Three polarized electrons on a sphere around a monopole

Three polarized electrons move on a continuous sphere of radius R = 1 bohr, pierced evenly by eight flux quanta (all Landau levels, no Zeeman term). In units of R and ħ²/mR², and with kinetic momenta π, H = Σ½πᵢ² + ΣV over three pairs, with V = 1/r along the chord r. E is the lowest level with L = 6.

Bounds are rounded outwards (lower ones down, upper ones up). Gaps come from the printed numbers.

Shells l = 4, 5, 6, 7, … have energies 2, 7, 13, 20, … This symmetry first occurs in the configuration (4)³, and has 1, 4, 4, 4, 2, 9, 4, … multiplets at kinetic energies 6, 11, 16, 17, 21, 22, 24, … So r ≤ 2 gives E ≥ 6 + 3 × 0.5 = 7.5.

In Legendre polynomials 1/r = ΣPₖ and r = 4/3 − (4/5)P₁ − (4/21)P₂ − (4/45)P₃ − (4/77)P₄ − … By exchange symmetry and angular momentum J, that state and the first of some other symmetries have these numbers of pairs.
pair | J | ⟨1/r⟩ = ⟨P₀⟩ + ⟨P₁⟩ + … | ⟨r⟩ | L = 6 | L = 5 | L = 7 | L = 4
(4)², antisymmetric | 1 | 1 − 19/25 + 119/275 − 49/275 + 7/143 + … = 228/425 | 3024/1615 | 0 | 13/15 | 0 | 11/30
(4)², antisymmetric | 3 | 1 − 14/25 + 334/3025 + 191/3025 − 73/1573 + … ≈ 0.57654 | 1.7568 | 4/11 | 14/55 | 85/99 | 686/495
(4)², antisymmetric | 5 | 1 − 1/5 − 133/605 + 49/605 + 581/20449 + … ≈ 0.67882 | 1.5269 | 25/13 | 10/13 | 64/117 | 5/18
(4)², antisymmetric | 7 | 1 + 8/25 − 392/3025 − 392/3025 − 784/20449 + … ≈ 1.0171 | 1.1157 | 102/143 | 476/429 | 228/143 | 32/33
For L = 6, first order is 6 + 1 × (0.2097 + 1.3054 + 0.7255), so E ≤ 8.241. Bazley's V ≥ Π(ΠV⁻¹Π)⁻¹Π, with Π projecting on this configuration, puts 1/⟨r⟩ for ⟨1/r⟩, giving 6 + 1 × (0.2070 + 1.2595 + 0.6393) ≈ 8.106. The untouched levels start at 11, so E ≥ 8.105.

Projecting V + c on all products under a kinetic cut leaves the others above cut − 3c. For example 1/(V + 16.2) ≈ 0.0583 − 0.00291P₁ − 0.00257P₂ − 0.00230P₃ − … Against Rayleigh–Ritz there, relative to the Coulomb shift 2.22:
cut | multiplets | c | lower | upper | gap | time
16 | 5 | 2.5 | 8.204 | 8.222 | 0.81% | 20 ms
22 | 15 | 4.5 | 8.2126 | 8.2187 | 0.27% | 60 ms
32 | 46 | 7.9 | 8.2155 | 8.2174 | 0.086% | 0.19 s
42 | 93 | 11.2 | 8.2161 | 8.2173 | 0.054% | 0.54 s
57 | 190 | 16.2 | 8.21654 | 8.21707 | 0.024% | 3.4 s
At the last cut c = 0 would give 8.21430. Altogether 8.21654 ≤ E ≤ 8.21707. In the trial state's main configurations, the projected (and trial) state has weight 0.996 (0.996) in (4)³ and 0.004 (0.004) in (4)²(5), and its pairs average P₁ ≈ −0.139 (−0.139), P₂ ≈ −0.164 (−0.164) and P₃ ≈ 0.034 (0.034).

The same method encloses those other symmetries' lowest levels.
symmetry | first in | first order | lowest level | against E
L = 5 | (4)³ | 6 + 1 × (0.4649 + 0.1468 + 0.5222 + 1.1285) ≈ 8.262 | [8.2373, 8.2387] | 0.02023 to 0.02216 above
L = 7 | (4)³ | 6 + 1 × (0.4950 + 0.3713 + 1.6217) ≈ 8.488 | [8.4521, 8.4540] | 0.23503 to 0.23746 above
L = 4 | (4)³ | 6 + 1 × (0.1967 + 0.7990 + 0.1886 + 0.9863) ≈ 8.171 | [8.1472, 8.1486] | 0.06794 to 0.06987 below